Quantum bond vibrations in a C₁₄H₁₂ skeleton with one five-membered ring and one seven-membered ring

In a Su–Schrieffer–Heeger model without Coulomb terms, 14 π electrons in all, each of spin ½, move on 14 carbon atoms, bonded along 1–2–3–4–5–6–7–8–9–10–11–12–6, 3–14–13–5. The one-electron matrix h has −t on each of the 15 bonds, and each t is the coordinate of its own untruncated oscillator, with the potential (t − 1)²/κ and the quantum ω. In units of an unstrained bond's hopping, κ = 1 and ω = 0.1. Enclose the ground energy E, counted from the free oscillators' zero-point energy.

Bounds are rounded outwards (lower ones down, upper ones up), and both terms of a bond's energy are rounded so as to lower it. The tables' gaps come from the printed numbers.

At t = 1, det(x + h) = (x³ + x² − 2x − 1)(x¹¹ − x¹⁰ − 12x⁹ + 11x⁸ + 50x⁷ − 42x⁶ − 85x⁵ + 65x⁴ + 53x³ − 36x² − 8x + 5). The occupied Hückel levels are −2.330, −1.977, −1.508, −1.247, −1.103, −0.599, −0.423, which give −18.374. A Lewis structure that doubles 1–2, 3–4, 5–6, 7–8, 9–10, 11–12, 13–14, at t = 2, gives E ≤ −7·3 = −21.

At any geometry the electrons' energy is at least −tr|X|, with X = h − μ, and tr|X| ≤ tr(A + XA⁻¹X)/2 for every matrix A > 0. That is quadratic in the t's, so H lies above a set of softened harmonic oscillators. For μ = 0 and a diagonal A, each atom adds −A/2. A bond gains −ct², with c the mean of 1/A on its two atoms, and its ground energy is −c/(1 − κc) + (ω/2)(√(1 − κc) − 1).
A = 2.5, as in McClelland's bound, gives E ≥ −14·1.25 − 15(0.6667 + 0.0113) = −27.67. Better, take A = 1.9 on the one atom with one bond, 2.4 on the ten atoms with two bonds and 2.8 on the three atoms with three bonds:
one bond of type 1–2: c = 215/456, 1 − κc = 241/456, energy −0.8922 − 0.0137
six bonds of type 2–2: c = 5/12, 1 − κc = 7/12, energy −0.7143 − 0.0119
seven bonds of type 2–3: c = 65/168, 1 − κc = 103/168, energy −0.6311 − 0.0109
one bond of type 3–3: c = 5/14, 1 − κc = 9/14, energy −0.5556 − 0.01
So E ≥ −(1·1.9 + 10·2.4 + 3·2.8)/2 − 1·0.9059 − 6·0.7262 − 7·0.642 − 1·0.5656 = −27.4727.

From above, relaxing the bonds to t = 1 + κp, with p the bond order, moves the levels to −3.66, −3.19, −2.39, −2.07, −1.92, −1.06, −0.76, at an elastic cost of 5.887. From the unrounded levels, that determinant gives E ≤ −24.223, and mixing in states with one phonon and one electron–hole pair gives E ≤ −24.283 (20 ms). The unrounded levels' HOMO–LUMO gap goes from 0.868 to 1.460. The tables give upper minus lower bound relative to the upper bound's gain over Hückel, here 5.909. The choice A = |X|, with μ at the Fermi level, makes the inequality exact at one geometry. At the relaxed one its diagonal is 1.82, 2.27, 2.39, 2.03, 2.39, 2.37, 2.08, 2.13, 2.11, 2.11, 2.13, 2.08, 2.10, 2.10. The first two rows are worked above, and each later bound is a separate certificate with a full matrix A.
A | E ≥ | gap
a number | −27.67 | 57%
by number of bonds | −27.4727 | 54%
|X| with every t ≈ 1.61 | −25.237 | 16%
|X| at the relaxed geometry | −24.531 | 4.2%
optimized (30 ms) | −24.520 | 4.0%

At the relaxed geometry the comparison potential touches the true one and is convex, so for classical nuclei that geometry is the global minimum (to 10⁻⁶ in energy). The optimized A leaves frequencies of 0.42, 0.45, 0.46, 0.47, 0.54, 0.56, 0.59, 0.60, 0.67, 0.68, 0.73, 0.73, 0.76, 0.78, 0.79 times ω. Against the determinant it loses 0.297, 2.9% of that in the potential's minimum and 97.1% in zero-point energy, while the phonon admixture gains 0.060. Uncertified:
bonds | Hückel p | relaxed t | mean t in the lower bound
1–2 | 0.90 | 1.94 | 1.93
2–3 | 0.42 | 1.33 | 1.34
3–4 | 0.62 | 1.67 | 1.66
3–14, 5–13 | 0.55 | 1.54 | 1.52
4–5 | 0.59 | 1.58 | 1.57
5–6 | 0.44 | 1.45 | 1.45
6–7, 6–12 | 0.57 | 1.55 | 1.54
7–8, 11–12 | 0.68 | 1.71 | 1.70
8–9, 10–11 | 0.61 | 1.57 | 1.57
9–10 | 0.67 | 1.71 | 1.69
13–14 | 0.71 | 1.74 | 1.73

one change | range of relaxed t | E ≥, relaxed A | E ≥, optimized A | E ≤ | gap
ω = 0.03 | as above | −24.316 | −24.315 | −24.241 | 1.3%
ω = 0.3 | as above | −25.145 | −25.071 | −24.388 | 11%
ω = 0.5 | as above | −25.760 | −25.584 | −24.478 | 18%
ω = 1 | as above | −27.296 | −26.764 | −24.661 | 33%
κ = 0.1 | 1.04 to 1.09 | −18.994 | −18.993 | −18.964 | 4.9%
κ = 0.2 | 1.08 to 1.18 | −19.611 | −19.611 | −19.554 | 4.8%
κ = 0.3 | 1.12 to 1.27 | −20.228 | −20.227 | −20.144 | 4.7%
κ = 1.2 | 1.38 to 2.13 | −25.768 | −25.748 | −25.469 | 3.9%
κ = 1.5 | 1.45 to 2.43 | unstable | −27.601 | −27.254 | 3.9%